Counting the levels of a spiked oscillator

In the continuum in three dimensions, H = −∇² + V(r) (ħ = 1, mass ½), with V(r) = r² + 10/r^(3/2). For E = 18, 14 and 11, limit the number N(ℓ) of levels below E with angular momentum ℓ, and the total Σ(2ℓ + 1)N(ℓ).

Limits and their constants are rounded outwards to the digits shown (lower ones down, upper ones up), before being turned into whole counts; bounds on q may have an extra margin. The tables' limits and the percentages come from the printed numbers.

In t = ln r, N(ℓ) counts the levels of −d²/dt² − q below −λ², where λ = ℓ + ½ and q = r²(E − V). At E = 18, q = −10√r + 18r² − r⁴, which peaks at r ≈ 3.0 and vanishes at 0.688 and 4.10. As q ≤ 63.74 ≤ 8.5², only ℓ ≤ 7 can count (Hardy). Each nodal interval needs its own share of ∫q₊^p dt, where q₊ = max(q, 0) (Bargmann for p = 1, otherwise Glaser–Martin–Grosse–Thirring):
∫q₊ dt ≈ 52.534, times 1/2, gives N ≤ 26.27/λ
∫q₊² dt ≈ 2390.2, times 3/16, gives N ≤ 448.2/λ³
∫q₊⁴ dt ≈ 6827900, times 945/8192, gives N ≤ 787700/λ⁷
Solvable wells in t, with y ∝ r^b, give both limits. Morse's c + A(2y − y²) has ⌈(√A − √(λ² − c))/|b| − ½⌉ levels. A negative count means none. Interval arithmetic proves:
(a) Aimed at ℓ = 5, y = (r/3)² allows q ≥ −22.21 + 85(2y − y²), so N ≥ ⌈4.109 − √(λ² + 22.21)/2⌉.
(b) Aimed at ℓ = 0, y = (r/2.8)² allows q ≥ −8.85 + 65(2y − y²), so N ≥ ⌈3.531 − √(λ² + 8.85)/2⌉.
(c) Aimed at ℓ = 0, y = (r/3)² allows q ≤ 0.07 + 65(2y − y²), so N ≤ ⌈3.532 − √(λ² − 0.07)/2⌉.
The table has the three integral limits that depend on λ, which are to be rounded down, and the lettered ones, which are to be rounded up. Then come the range that all the limits prove, and the true N from a validated node count.
ℓ | p=1 | p=2 | p=4 | (a) | (b) | (c) | proved | N
0 | 52.6 | 3590 | 101000000 | 1.73 | 2.02 | 3.32 | 3–4 | 3
1 | 17.6 | 133 | 46200 | 1.63 | 1.86 | 2.80 | 2–3 | 3
2 | 10.6 | 28.7 | 1300 | 1.44 | 1.58 | 2.29 | 2–3 | 2
3 | 7.51 | 10.5 | 123 | 1.17 | 1.23 | 1.79 | 2 | 2
4 | 5.84 | 4.92 | 21.1 | 0.85 | 0.83 | 1.29 | 1–2 | 2
5 | 4.78 | 2.70 | 5.18 | 0.48 | 0.40 | 0.79 | 1 | 1
6 | 4.05 | 1.64 | 1.61 | 0.09 | −0.05 | 0.29 | 1 | 1
7 | 3.51 | 1.07 | 0.60 | −0.32 | −0.51 | −0.21 | 0 | 0
The total, 78, is bracketed by 3 + 6 + 10 + 14 + 9 + 11 + 13 = 66 and 4 + 9 + 15 + 14 + 18 + 11 + 13 = 84. For ℓ ≤ 7, Bargmann alone allows 388, and all the integrals 273. Numerically, as λ rises from ½, N drops at λ ≈ 1.86, 4.60 and 6.89. These have Σλ ≈ 13.35 and Σλ³ ≈ 430.9, which are 51% and 96% of their Lieb–Thirring limits, 26.27 and 448.2.

At E = 14, q = −10√r + 14r² − r⁴, which peaks at r ≈ 2.6 and vanishes at 0.826 and 3.53. As q ≤ 32.83 ≤ 6.5², only ℓ ≤ 5 can count. The integrals are about 24.349, 583.94 and 447970, so N ≤ 12.18/λ, 109.5/λ³ and 51680/λ⁷.
(a) Aimed at ℓ = 0, y = (r/2.5)² allows q ≥ −9.43 + 40(2y − y²), so N ≥ ⌈2.662 − √(λ² + 9.43)/2⌉.
(b) Aimed at ℓ = 0, y = (r/2.6)² allows q ≤ 0.07 + 33(2y − y²), so N ≤ ⌈2.373 − √(λ² − 0.07)/2⌉.
ℓ | p=1 | p=2 | p=4 | (a) | (b) | proved | N
0 | 24.4 | 876 | 6620000 | 1.10 | 2.17 | 2–3 | 2
1 | 8.12 | 32.5 | 3030 | 0.95 | 1.64 | 1–2 | 2
2 | 4.88 | 7.01 | 84.7 | 0.68 | 1.14 | 1–2 | 1
3 | 3.48 | 2.56 | 8.04 | 0.33 | 0.63 | 1 | 1
4 | 2.71 | 1.21 | 1.39 | −0.07 | 0.13 | 0–1 | 1
5 | 2.22 | 0.66 | 0.34 | −0.49 | −0.37 | 0 | 0
The total, 29, is bracketed by 2 + 3 + 5 + 7 = 17 and 3 + 6 + 10 + 7 + 9 = 35.

At E = 11, q = −10√r + 11r² − r⁴, which peaks at r ≈ 2.3 and vanishes at 1.00 and 3.01. As q ≤ 15.07 ≤ 4.5², only ℓ ≤ 3 can count. The integrals are about 9.3607, 105.98 and 17434, so N ≤ 4.681/λ, 19.88/λ³ and 2012/λ⁷.
Pöschl and Teller's c + Ay/(1 + y)² has ⌈(√(A + b²/4) − 2√(λ² − c))/b − ½⌉ levels.
(a) Aimed at ℓ = 0, y = (r/2.2)² allows q ≥ −9.72 + 24(2y − y²), so N ≥ ⌈1.949 − √(λ² + 9.72)/2⌉.
(b) Aimed at ℓ = 0, y = (r/2.1)⁶ allows q ≤ 88y/(1 + y)², so N ≤ ⌈1.142 − λ/3⌉.
ℓ | p=1 | p=2 | p=4 | (a) | (b) | proved | N
0 | 9.37 | 160 | 258000 | 0.37 | 0.98 | 1 | 1
1 | 3.13 | 5.90 | 118 | 0.21 | 0.65 | 1 | 1
2 | 1.88 | 1.28 | 3.30 | −0.05 | 0.31 | 0–1 | 0
3 | 1.34 | 0.47 | 0.32 | −0.40 | −0.02 | 0 | 0
The total, 4, is bracketed by 1 + 3 = 4 and 1 + 3 + 5 = 9.